Which excitation classes a density-matrix bound needs: cyanogen chloride (ClCN), (8e, 6o)

The model geometry is linear, with these bond lengths in Å: C–Cl 1.63; C–N 1.16. H is the Coulomb Hamiltonian of 8 electrons in the 6 natural orbitals of a ¹A₁ CASSCF/def2-SVP solution, with 11 inner orbitals (9 a₁, 1 b₁, 1 b₂) kept full. This finite model is defined by its integrals in double precision, and its lower bounds say nothing about the continuum.

Orbitals (C2v labels; main atomic weights):
1 (b₁), 2 (b₂): Cl 3pπ
3 (b₁), 4 (b₂): π(C–N); N 2p 54%, C 2p 45%
5 (b₁), 6 (b₂): π*(C–N); C 2p 50%, N 2p 46%

The determinant Φ with occupations |222200⟩ lies at −551.5542 hartree. E is H's lowest singlet eigenvalue, in millihartree (mEh) from there, and −E will be called the correlation energy. If operators are sorted by whether each index is filled or empty in Φ, which classes tighten the lower bound?

Energy bounds are rounded outwards (lower ones down, upper ones up). The gaps and percentages that follow come from the printed numbers.

⟨H⟩ is linear in the one- and two-electron density matrices (the moments), so its minimum under conditions that every state obeys is a lower bound, here certified in interval arithmetic. The minimizing moments are called the optimum. With annihilators a, occupations n = a†a and their total N, ⟨B†B⟩ ≥ 0 for any linear combination B of monomials aa (D), a†a† (Q) or a†a (G). For aaa (T1) or a†aa (T2), the three-electron terms cancel in ⟨B†B + BB†⟩ ≥ 0. The moments are spin-invariant, and obey the sum rules ⟨X(N − 8)⟩ = ⟨XS_z⟩ = 0 for X = 1 or a†a.

Full CI (57 ¹A₁ functions) gives a state Ψ with the leading weights |222200⟩ 0.938, |221111⟩ 0.023, |220220⟩ 0.018, |222002⟩ 0.018, |220022⟩ 0.0018, |222020⟩ 0.00033 and occupations 2.000, 2.000, 1.937, 1.937, 0.064, 0.064. Ψ proves E ≤ −83.980 and is numerically exact, so a lower bound's gap to that is its own slack. DQG gives E ≥ −86.72 in 0.07 s, a gap of 2.74 mEh, or 3.3% of the correlation energy.

Write o for an annihilator on the filled orbitals 1, 2, 3 and 4, and v for one on the empty 5 and 6. The column Φ has ⟨B†B⟩, or ⟨B†B + BB†⟩, in Φ for a monomial B on distinct spin orbitals. Moments are uncertified. Barring one class of monomials from the B of DQG gives:
class | monomials | Φ | E ≥ without it | factor on the gap
oo (D) | C(8,2) = 28 | 1 | −87.91 | ×1.43
ov (D) | 8×4 = 32 | 0 | −86.72 | ×1.00
vv (D) | C(4,2) = 6 | 0 | −87.91 | ×1.43
o†o† (Q) | C(8,2) = 28 | 0 | −89.54 | ×2.03
o†v† (Q) | 8×4 = 32 | 0 | −87.53 | ×1.30
v†v† (Q) | C(4,2) = 6 | 1 | −88.43 | ×1.62
o†o (G) | 8×8 = 64 | 0 | −88.97 | ×1.82
o†v (G) | 8×4 = 32 | 0 | −312 | ×83.2
v†o (G) | 4×8 = 32 | 1 | −311 | ×82.9
v†v (G) | 4×4 = 16 | 0 | −88.69 | ×1.72

Without vv, the optimum violates D, for example on orbitals 3 [π(C–N)] and 5 [π*(C–N)]. Take B₁ = a₃↓a₃↑ and B₂ = a₅↓a₅↑.
rounded mean of | Ψ | optimum
B₁†B₁ = n₃↑n₃↓ | 0.9567 | 0.9564
B₂†B₂ = n₅↑n₅↓ | 0.0200 | 0.0200
B₁†B₂ = a†₃↑a†₃↓a₅↓a₅↑ | −0.1349 | −0.1477
In the last column the cross term's size exceeds the Cauchy–Schwarz limit √(0.9564×0.0200) = 0.1383. For B = B₁ + 6B₂, ⟨B†B⟩ = 0.9564 + 36×0.0200 − 12×0.1477 = −0.0960, against 0.0579 in Ψ.

Without o†o†, the optimum violates Q, for example on orbitals 3 [π(C–N)] and 5 [π*(C–N)]. Take B₁ = a†₅↑a†₅↓ and B₂ = a†₃↑a†₃↓.
rounded mean of | Ψ | optimum
B₁†B₁ = (1−n₅↑)(1−n₅↓) = 1 − n₅↑ − n₅↓ + n₅↑n₅↓ | 0.956 | 0.954
B₂†B₂ = (1−n₃↑)(1−n₃↓) = 1 − n₃↑ − n₃↓ + n₃↑n₃↓ | 0.020 | 0.019
B₁†B₂ = a₅↓a₅↑a†₃↑a†₃↓ = a†₃↑a†₃↓a₅↓a₅↑ | −0.135 | −0.148
In the last column the cross term's size exceeds the Cauchy–Schwarz limit √(0.954×0.019) = 0.135. For B = B₁ + 6B₂, ⟨B†B⟩ = 0.954 + 36×0.019 − 12×0.148 = −0.138, against 0.056 in Ψ.

Without o†v, the optimum violates G, for example on orbitals 3, 4 [π(C–N)] and 5, 6 [π*(C–N)]. Take B₁ = a†₅↓a₃↓, B₂ = a†₆↓a₄↓ and B₃ = a†₃↑a₅↑.
rounded mean of | Ψ | optimum
B₁†B₁ = n₃↓(1−n₅↓) = n₃↓ − n₃↓n₅↓ | 0.967 | 0.873
B₂†B₂ = n₄↓(1−n₆↓) = n₄↓ − n₄↓n₆↓ | 0.967 | 0.873
B₃†B₃ = (1−n₃↑)n₅↑ = n₅↑ − n₃↑n₅↑ | 0.030 | 0.127
B₁†B₂ = a†₃↓a₅↓a†₆↓a₄↓ = −a†₃↓a†₆↓a₅↓a₄↓ | 0.023 | 0.000
B₁†B₃ = a†₃↓a₅↓a†₃↑a₅↑ = a†₃↑a†₃↓a₅↓a₅↑ | −0.135 | −0.333
B₂†B₃ = a†₄↓a₆↓a†₃↑a₅↑ = a†₃↑a†₄↓a₆↓a₅↑ | −0.088 | −0.333
For B = B₁ + B₂ + 2B₃, the last column gives ⟨B†B⟩ = 0.873 + 0.873 + 4×0.127 + 2×0.000 − 4×0.333 − 4×0.333 = −0.410, against 1.208 in Ψ.

Now add one three-index class to DQG. An eigenvalue is the least value of a condition's mean square over B with coefficients of norm 1, here at the DQG optimum (– if above −10⁻⁵).
class | monomials | Φ | eigenvalue | E ≥ | gap closed
ooo (T1) | C(8,3) = 56 | 1 | – | −86.72 | 0%
oov (T1) | C(8,2)×4 = 112 | 0 | −0.0010 | −86.28 | 16%
ovv (T1) | 8×C(4,2) = 48 | 0 | −0.0011 | −86.19 | 19%
vvv (T1) | C(4,3) = 4 | 1 | – | −86.72 | 0%
o†oo (T2) | 8×C(8,2) = 224 | 0 | – | −86.72 | 0%
o†ov (T2) | 8×8×4 = 256 | 0 | −0.0017 | −86.04 | 25%
o†vv (T2) | 8×C(4,2) = 48 | 1 | – | −86.72 | 0%
v†oo (T2) | 4×C(8,2) = 112 | 1 | – | −86.72 | 0%
v†ov (T2) | 4×8×4 = 128 | 0 | −0.0016 | −86.17 | 20%
v†vv (T2) | 4×C(4,2) = 24 | 0 | – | −86.72 | 0%

Within o†ov, the DQG optimum violates T2, for example on orbitals 3, 4 [π(C–N)] and 6 [π*(C–N)]. Take B₁ = a†₃↓a₆↓a₄↑ and B₂ = a†₃↑a₆↑a₄↑ (braces are anticommutators).
rounded mean of | Ψ | DQG
{B₁†, B₁} = (1−n₃↓)n₄↑n₆↓ + n₃↓(1−n₄↑)(1−n₆↓) = n₃↓ − n₃↓n₄↑ − n₃↓n₆↓ + n₄↑n₆↓ | 0.0074 | 0.0064
{B₂†, B₂} = (1−n₃↑)n₄↑n₆↑ + n₃↑(1−n₄↑)(1−n₆↑) | 0.0023 | 0.0020
{B₁†, B₂} = −[n₄↑ + (1−n₄↑)]a†₃↑a†₆↓a₆↑a₃↓ = −a†₃↑a†₆↓a₆↑a₃↓ | −0.0033 | −0.0044
In the last column the cross term's size exceeds the Cauchy–Schwarz limit √(0.0064×0.0020) = 0.0036. For B = B₁ + 2B₂, ⟨B†B + BB†⟩ = 0.0064 + 4×0.0020 − 4×0.0044 = −0.0032, against 0.0034 in Ψ. Alone, this 2×2 block gives E ≥ −86.68, closing 1.5% of the gap.

Two classes in the same B also bring their cross terms. The best six of the 21 pairs within T1 or T2:
pair | their separate shares | E ≥ | gap closed
o†ov with v†oo | 25% and 0% | −84.992 | 63%
o†oo with o†ov | 0% and 25% | −86.03 | 25%
o†ov with v†vv | 25% and 0% | −86.03 | 25%
o†ov with v†ov | 25% and 20% | −86.03 | 25%
o†oo with v†ov | 0% and 20% | −86.03 | 25%
o†ov with o†vv | 25% and 0% | −86.04 | 25%

Across o†ov and v†oo, the DQG optimum violates T2, for example on orbitals 3, 4 [π(C–N)] and 6 [π*(C–N)]. Take B₁ = a†₆↓a₄↑a₃↑ and B₂ = a†₃↓a₆↑a₄↑.
rounded mean of | Ψ | DQG
{B₁†, B₁} = n₃↑n₄↑(1−n₆↓) + (1−n₃↑)(1−n₄↑)n₆↓ = n₆↓ + n₃↑n₄↑ − n₃↑n₆↓ − n₄↑n₆↓ | 0.94006 | 0.93386
{B₂†, B₂} = (1−n₃↓)n₄↑n₆↑ + n₃↓(1−n₄↑)(1−n₆↑) | 0.00068 | 0.00002
{B₁†, B₂} = [n₄↑ + (1−n₄↑)]a†₃↑a†₃↓a₆↓a₆↑ = a†₃↑a†₃↓a₆↓a₆↑ | −0.01849 | −0.01348
In the last column the cross term's size exceeds the Cauchy–Schwarz limit √(0.93386×0.00002) = 0.00432. For B = B₁ + 44B₂, ⟨B†B + BB†⟩ = 0.93386 + 1936×0.00002 − 88×0.01348 = −0.21366, against 0.62942 in Ψ. Alone, this 2×2 block gains next to nothing.

Across o†ov and v†vv, the DQG optimum violates T2, for example on orbitals 3, 4 [π(C–N)] and 5, 6 [π*(C–N)]. Take B₁ = a†₅↓a₆↓a₆↑ and B₂ = a†₃↓a₆↓a₄↑.
rounded mean of | Ψ | DQG
{B₁†, B₁} = (1−n₅↓)n₆↑n₆↓ + n₅↓(1−n₆↑)(1−n₆↓) = n₅↓ − n₅↓n₆↑ − n₅↓n₆↓ + n₆↑n₆↓ | 0.0365 | 0.0403
{B₂†, B₂} = (1−n₃↓)n₄↑n₆↓ + n₃↓(1−n₄↑)(1−n₆↓) | 0.0074 | 0.0064
{B₁†, B₂} = [n₆↓ + (1−n₆↓)]a†₃↓a†₆↑a₅↓a₄↑ = a†₃↓a†₆↑a₅↓a₄↑ | −0.0155 | −0.0172
In the last column the cross term's size exceeds the Cauchy–Schwarz limit √(0.0403×0.0064) = 0.0161. For B = B₁ + 2B₂, ⟨B†B + BB†⟩ = 0.0403 + 4×0.0064 − 4×0.0172 = −0.0029, against 0.0041 in Ψ. Alone, this 2×2 block gives E ≥ −86.65, closing 2.6% of the gap.

From the best pair, classes are added according to the eigenvalue that they expose at the last optimum.
added | eigenvalue | spin-adapted operators | E ≥ | gap over −E | DQG gap closed | seconds
o†ov, v†oo | −0.0018 | 140 | −84.992 | 1.2% | 63% | 0.1
v†ov | −0.0019 | 188 | −84.897 | 1.1% | 67% | 0.2
v†vv | −0.00020 | 198 | −84.842 | 1.0% | 69% | 0.2
o†oo | −0.00010 | 286 | −84.788 | 0.96% | 71% | 0.4
o†vv | −0.00006 | 306 | −84.767 | 0.94% | 71% | 0.5
ooo, oov, ovv, vvv | not calculated | 396 | −84.767 | 0.94% | 71% | 0.5

With 35% of the operators, o†ov and v†oo bring 88% of what all of T1 and T2 bring.